Moment hierarchy for a compass–Heisenberg-type model on the frustrated bilayer kagome lattice, K = (1, 1, 1), J = 0.1

Spins 1/2 with Pauli matrices σ = (X, Y, Z) sit on the infinite frustrated bilayer kagome lattice. Its 2D cell has six sites (A1 to A6), and A3(−1,1) is A3 shifted by (−1,1) cells. Each cell's 27 bonds form three symmetry classes:
class 1, K₁ = 1: x-bonds A1–A3, A1–A3(−1,1), A1–A4, A1–A4(0,1), A3–A4, A3–A4(1,0); y-bonds A2–A5, A2–A5(1,−1), A2–A6, A2–A6(1,0), A5–A6, A5–A6(0,1) (in a layer, making separate nets)
class 2, K₂ = 1: z-bonds A1–A5, A2–A3, A4–A6 (rungs, making dimers)
class 3, K₃ = 1: x-bonds A1–A2, A1–A6(0,1), A2–A4(1,0), A3–A5(1,−1), A3–A6, A4–A5; y-bonds A1–A2(−1,1), A1–A6, A2–A4, A3–A5, A3–A6(1,0), A4–A5(0,−1) (diagonals between the layers, making a connected net)
H = Σ K σᵞᵢσᵞⱼ + J Σ σᵢ·σⱼ counts each bond once, with J = 0.1. Here γ is the bond's own axis. Bound the ground-state energy per site, e.

Bounds and proved ranges are rounded outwards (lower ends down, upper ends up). Gaps and percentages come from the printed numbers.

Let k₁, k₂, k₃ be the means of ⟨σᵞσᵞ⟩ over each class and c₁, c₂, c₃ those of ⟨σ·σ⟩ over each class. Then e = 2k₁ + 0.5 k₂ + 2k₃ + 0.2 c₁ + 0.05 c₂ + 0.2 c₃. A symmetry that permutes the bonds' axes permutes X, Y and Z with them, by a rotation that includes time reversal if the permutation is odd. One bond is diagonal in Bell states, with levels −1.3, −0.9, 1.1, 1.1. Term by term, e ≥ −(9/2) × 1.3 = −5.8500.

Any state bounds e from above. These repeat a unit along the given cell vectors, perhaps with commuting or disjoint gates on top, so that interval arithmetic can evaluate them on the infinite lattice.
optimized unit | repeated by | e ≤
18 unentangled spins | (1,1) (1,−2) | −1.6143
18 spins with 81 commuting gates exp(−iθSᶻSᶻ), one a bond, in local axes | (1,1) (1,−2) | −1.7446
one 16-site and one 2-site cluster | (1,1) (1,−2) | −1.7154
one 16-site and one 2-site cluster joined by three 4-site gates | (1,1) (1,−2) | −1.7398

The matrix ⟨P†Q⟩ over any list of operators is positive semidefinite in every state. A ground state averaged over symmetries keeps its energy, so entries can be equated under translations and 12 point operations, and many vanish or coincide by spin symmetries and time reversal. Optimizing over the remaining entries, or moments, is a semidefinite program, whose dual certificate is verified in interval arithmetic. The list is centred on A1, with 1 included, and reach is the sum of an operator's sites' distances from the centre, in bonds. For example, with A1, A3, A5, A2 as sites 0 to 3, the matrix's real part includes
P \ Q | X₀ | X₁ | X₂ | iZ₀Y₂ | iZ₀Y₃
X₀ | 1 | k₁ | ⟨X₀X₂⟩ | ⟨X₀X₂⟩ | ⟨Y₀Y₃⟩
X₁ | k₁ | 1 | ⟨Y₀Y₃⟩ | 0 | 0
X₂ | ⟨X₀X₂⟩ | ⟨Y₀Y₃⟩ | 1 | −k₂ | 0
iZ₀Y₂ | ⟨X₀X₂⟩ | 0 | −k₂ | 1 | k₁
iZ₀Y₃ | ⟨Y₀Y₃⟩ | 0 | 0 | k₁ | 1

rung | operators added (how many) | moments | e ≥ | relative gap to −1.7446 | seconds
1 | X, Y, Z to reach 1 (30); H's own bond strings to reach 1 (27) | 24 | −2.2271 | 28% | <0.1
2 | X, Y, Z to reach 5 (402); H's own bond strings to reach 2 (87) | 832 | −2.1353 | 22% | 0.8
3 | other Pauli strings on bonds to reach 2 (174) | 1274 | −1.9923 | 14% | 2
4 | X, Y, Z to reach 7 (750); H's own bond strings to reach 4 (255); other Pauli strings on bonds to reach 4 (510) | 6695 | −1.9901 | 14% | 81

Starting from rung 3's −1.9923, each group of operators is either dropped or extended by one shell, and the extensions' gains were used to choose rung 4:
operators | e ≥ if dropped | next reach (how many) | moments | e ≥ if extended
X, Y, Z | −2.1270 | 6 (570) | 1435 | −1.9914
H's own bond strings | −2.0120 | 3 (183) | 2552 | −1.9923
other Pauli strings on bonds | −2.1353 | 3 (366) | 2978 | −1.9915
Dropping other Pauli strings on bonds costs most, 0.143 or 58% of that rung's gap.

Rung 4 raises the −5.8500 found by hand to −1.9901, with a separate certificate that isn't printed. So −1.9901 ≤ e ≤ −1.7446, which is 0.1303 to 0.3758 below the unentangled state's −1.6143. Minimizing and maximizing a mean under rung 3 and e ≤ −1.7446 bounds it too.
symmetry-averaged mean | rung 4, uncertified | best trial state | proved range
k₁ | −0.318 | −0.283 | −0.334 to −0.153
k₂ | −0.229 | −0.187 | −0.621 to 0.230
k₃ | −0.540 | −0.481 | not run
c₁ | −0.579 | −0.466 | not run
c₂ | 0.399 | 0.071 | not run
c₃ | −0.323 | −0.170 | −0.916 to 0.231

At other values of J, rung 3 and a state with commuting gates, its repeating unit and angles chosen afresh for each row, give these bounds, beside some of the rung's uncertified means:
J | e ≥ | e ≤ | relative gap | c₁ | c₂ | c₃
−0.5 | −2.1011 | −2.0507 | 2.5% | 0.81 | 0.79 | 0.81
−0.3 | −1.5994 | −1.3703 | 17% | −0.05 | 0.35 | 0.12
−0.1 | −1.7169 | −1.5216 | 13% | −0.46 | 0.30 | −0.16
0.3 | −2.3469 | −2.0156 | 16% | −0.63 | 0.51 | −0.46
0.5 | −2.7545 | −2.3407 | 18% | −0.67 | 0.63 | −0.56
0.9 | −3.6714 | −3.0518 | 20% | −0.73 | 0.82 | −0.67